The anatomy of a DQG certificate for triplet BeGe at 3.2 Å, (6e, 8o)

The bond is stretched from 2.18 to 3.2 Å. H is the Coulomb Hamiltonian of 6 electrons in the 8 natural orbitals of a ³A₂ CASSCF/cc-pVDZ solution, with 15 inner orbitals (8 a₁, 1 a₂, 3 b₁, 3 b₂) kept full. This finite model is defined by its integrals in double precision, and its lower bounds say nothing about the continuum.

Orbitals (C2v labels; main atomic weights):
1 (a₁): Ge 4sσ
2 (a₁): Be 2sσ
3 (b₁), 4 (b₂): Ge 4pπ
5 (a₁): σ; Be 2p 63%, Ge 4p 33%
6 (b₁), 7 (b₂): Be 2pπ
8 (a₁): σ*; Ge 4p 56%, Be 2p 34%

The determinant Φ with occupations |22110000⟩ and unpaired spins up lies at −2089.8629 hartree. E is H's lowest triplet eigenvalue, in millihartree (mEh) from there, and −E will be called the correlation energy. Which spin and symmetry blocks of the D, Q and G conditions carry the lower bound, and which squares hold its slack?

Energy bounds are rounded outwards (lower ones down, upper ones up). The gaps and percentages that follow come from the printed numbers, except the channels' shares in Φ and Ψ, which are rounded to add up to 100%.

⟨H⟩ is linear in the one- and two-electron density matrices (the moments), so its minimum under conditions that every state obeys is a lower bound, here certified in interval arithmetic. The minimizing moments are called the optimum. With annihilators a, occupations n = a†a and their total N, ⟨B†B⟩ ≥ 0 for any linear combination B of monomials aa (D), a†a† (Q) or a†a (G). For aaa (T1) or a†aa (T2), the three-electron terms cancel in ⟨B†B + BB†⟩ ≥ 0. T2′ is ⟨B†B + CC†⟩ ≥ 0, where C is of type a†aa and B adds single annihilators to it. The moments are averaged over the triplet (Φ's and Ψ's below, too), and obey the sum rules ⟨S²⟩ = 2 and ⟨X(N − 6)⟩ = 0 for X = 1 or a†a. So the 6 electrons form 5 singlet and 10 triplet pairs, and the 10 holes 14 and 31. The singlet operators are P(p,q) = (a_p↑a_q↓ + a_q↑a_p↓)/√2, P(p,p) = a_p↑a_p↓ and C(p,q) = (a†_p↑a_q↑ + a†_p↓a_q↓)/√2, and the triplets are represented by R(p,q) = a_p↑a_q↑ and M(p,q) = a†_p↑a_q↓. Each condition thus splits into a singlet and a triplet channel, which are matrices with a row for each operator.

Full CI (384 ³A₂ functions) gives a state Ψ with the leading weights |22110000⟩ 0.881, |20112000⟩ 0.034, |20110200⟩ 0.025, |20110020⟩ 0.025, |02110002⟩ 0.0060, |02111001⟩ 0.0050 and occupations 1.966, 1.804, 0.999, 0.999, 0.090, 0.056, 0.056, 0.031. Ψ proves E ≤ −57.368 and is numerically exact, so a lower bound's gap to that is its own slack. DQG gives E ≥ −73.25 in 0.2 s, a gap of 15.882 mEh, or 28% of the correlation energy.

The multipliers found write H − L = Σ w B†B, with L the bound and w ≥ 0 in mEh, up to the sum rules and the spin average. So in Φ the squares add up to −L = 73.25 mEh. These are the largest, with the leading terms of each normalized B (all such details are uncertified).
block | terms of B that annihilate Φ | its other terms | w | ⟨B†B⟩ in Φ | product
D singlet A₁ | 0.54 P(6,6) + 0.54 P(7,7) + 0.42 P(5,5) + … | 0.32 P(2,2) + … | 173 | 0.10 | 17.3
Q singlet A₁ | 0.93 P†(1,1) + 0.20 P†(3,3) + 0.20 P†(4,4) + … | 0.12 P†(8,8) − 0.11 P†(5,8) + 0.05 P†(5,5) + 0.04 P†(3,6) + 0.04 P†(4,7) + … | 343 | 0.030 | 10.3
G singlet A₁ | 0.61 C(2,5) + 0.51 C(2,8) − 0.37 C(1,8) + … | 0.16 C(5,2) + 0.09 C(5,1) − 0.09 C(8,1) + 0.08 C(8,2) − 0.04 C(3,3) + … | 187 | 0.050 | 9.35
G singlet B₁ | 0.90 C(2,6) − 0.25 C(1,3) + 0.14 C(6,8) + … | 0.17 C(6,2) − 0.08 C(3,1) − 0.05 C(3,2) + 0.03 C(8,3) − 0.03 C(5,3) | 164 | 0.035 | 5.74
That is 58% of the sum.

In Ψ they add up to the gap, and the bound would be exact if every B annihilated Ψ. These are the largest there.
block | terms of B that annihilate Φ | its other terms | w | ⟨B†B⟩ in Ψ | product
G singlet A₁ | 0.39 C(6,6) + 0.39 C(7,7) + 0.39 C(5,8) + … | 0.41 C(2,2) − 0.24 C(1,1) − 0.19 C(3,3) − 0.19 C(4,4) + … | 839 | 0.0016 | 1.34
Q singlet A₁ | 0.93 P†(1,1) + 0.20 P†(3,3) + 0.20 P†(4,4) + … | 0.12 P†(8,8) − 0.11 P†(5,8) + 0.05 P†(5,5) + 0.04 P†(3,6) + 0.04 P†(4,7) + … | 343 | 0.0034 | 1.17
G singlet B₂ | 0.85 C(1,4) − 0.31 C(5,7) − 0.24 C(2,4) + … | −0.10 C(5,4) − 0.06 C(8,4) + 0.05 C(4,1) + … | 84.1 | 0.013 | 1.09
G singlet B₁ | 0.85 C(1,3) − 0.31 C(5,6) − 0.24 C(2,3) + … | −0.10 C(5,3) − 0.06 C(8,3) + 0.05 C(3,1) + … | 84.1 | 0.013 | 1.09
That is 30% of the sum.

Each channel's share of those two sums, over all its squares before rounding, and the bound without it:
channel | rows | in Φ | in Ψ | E ≥ without it | factor on the gap
D singlet | 36 | 29% | 17% | −103.8 | ×2.92
D triplet | 28 | 1% | 6% | −74.27 | ×1.06
Q singlet | 36 | 16% | 19% | −90.0 | ×2.05
Q triplet | 28 | < 1% | < 1% | −73.25 | ×1.00
G singlet | 64 | 37% | 40% | −540 | ×30.4
G triplet | 64 | 17% | 18% | −85.8 | ×1.79

Without the G singlet, the optimum violates G, for example on orbitals 1 [Ge 4sσ] and 2 [Be 2sσ]. For B = a†₁↑a₂↑, B†B = (1−n₁↑)n₂↑ = n₂↑ − n₁↑n₂↑ has the mean 0.015 in Ψ, but −0.102 in that optimum.

Without the D singlet, the optimum violates D, for example on orbital 3 [Ge 4pπ]. For B = a₃↓a₃↑, B†B = n₃↑n₃↓ has the mean 0.001 in Ψ, but −0.067 in that optimum.

Without the Q singlet, the optimum violates Q, for example on orbitals 1 [Ge 4sσ] and 3 [Ge 4pπ]. Take B₁ = a†₃↑a†₃↓ and B₂ = a†₁↑a†₁↓.
rounded mean of | Ψ | optimum
B₁†B₁ = (1−n₃↑)(1−n₃↓) = 1 − n₃↑ − n₃↓ + n₃↑n₃↓ | 0.003 | 0.052
B₂†B₂ = (1−n₁↑)(1−n₁↓) = 1 − n₁↑ − n₁↓ + n₁↑n₁↓ | 0.014 | 0.042
B₁†B₂ = a₃↓a₃↑a†₁↑a†₁↓ = a†₁↑a†₁↓a₃↓a₃↑ | 0.000 | −0.104
In the last column the cross term's size exceeds the Cauchy–Schwarz limit √(0.052×0.042) = 0.047. For B = B₁ + B₂, ⟨B†B⟩ = 0.052 + 0.042 − 2×0.104 = −0.114, against 0.017 in Ψ.

Without the G triplet, the optimum violates G, for example on orbital 1 [Ge 4sσ]. For B = a†₁↑a₁↓, B†B = (1−n₁↑)n₁↓ = n₁↓ − n₁↑n₁↓ has the mean 0.003 in Ψ, but −0.068 in that optimum.

Without the D triplet, the optimum violates D, for example on orbitals 3 [Ge 4pπ] and 6 [Be 2pπ]. For B = a₆↑a₃↑, B†B = n₃↑n₆↑ has the mean 0.014 in Ψ, but −0.006 in that optimum.

Dropping a single symmetry block of G gives these lower bounds, and factors on the gap.
symmetry | rows | singlet | triplet
A₁ | 24 | −522 (×29.3) | −85.3 (×1.76)
A₂ | 8 | −73.75 (×1.03) | −73.25 (×1.00)
B₁ | 16 | −83.2 (×1.63) | −73.75 (×1.03)
B₂ | 16 | −83.2 (×1.63) | −73.75 (×1.03)

Adding three-index channels to DQG, one at a time:
added | rows | E ≥ | gap closed | seconds
T1 doublet | 168 | −67.07 | 39% | 0.3
T1 quartet | 56 | −72.93 | 2.0% | 0.2
T2′ doublet | 520 | −58.558 | 93% | 1.8
T2′ quartet | 224 | −68.28 | 31% | 0.4
all four | 968 | −58.480 | 93% | 2.6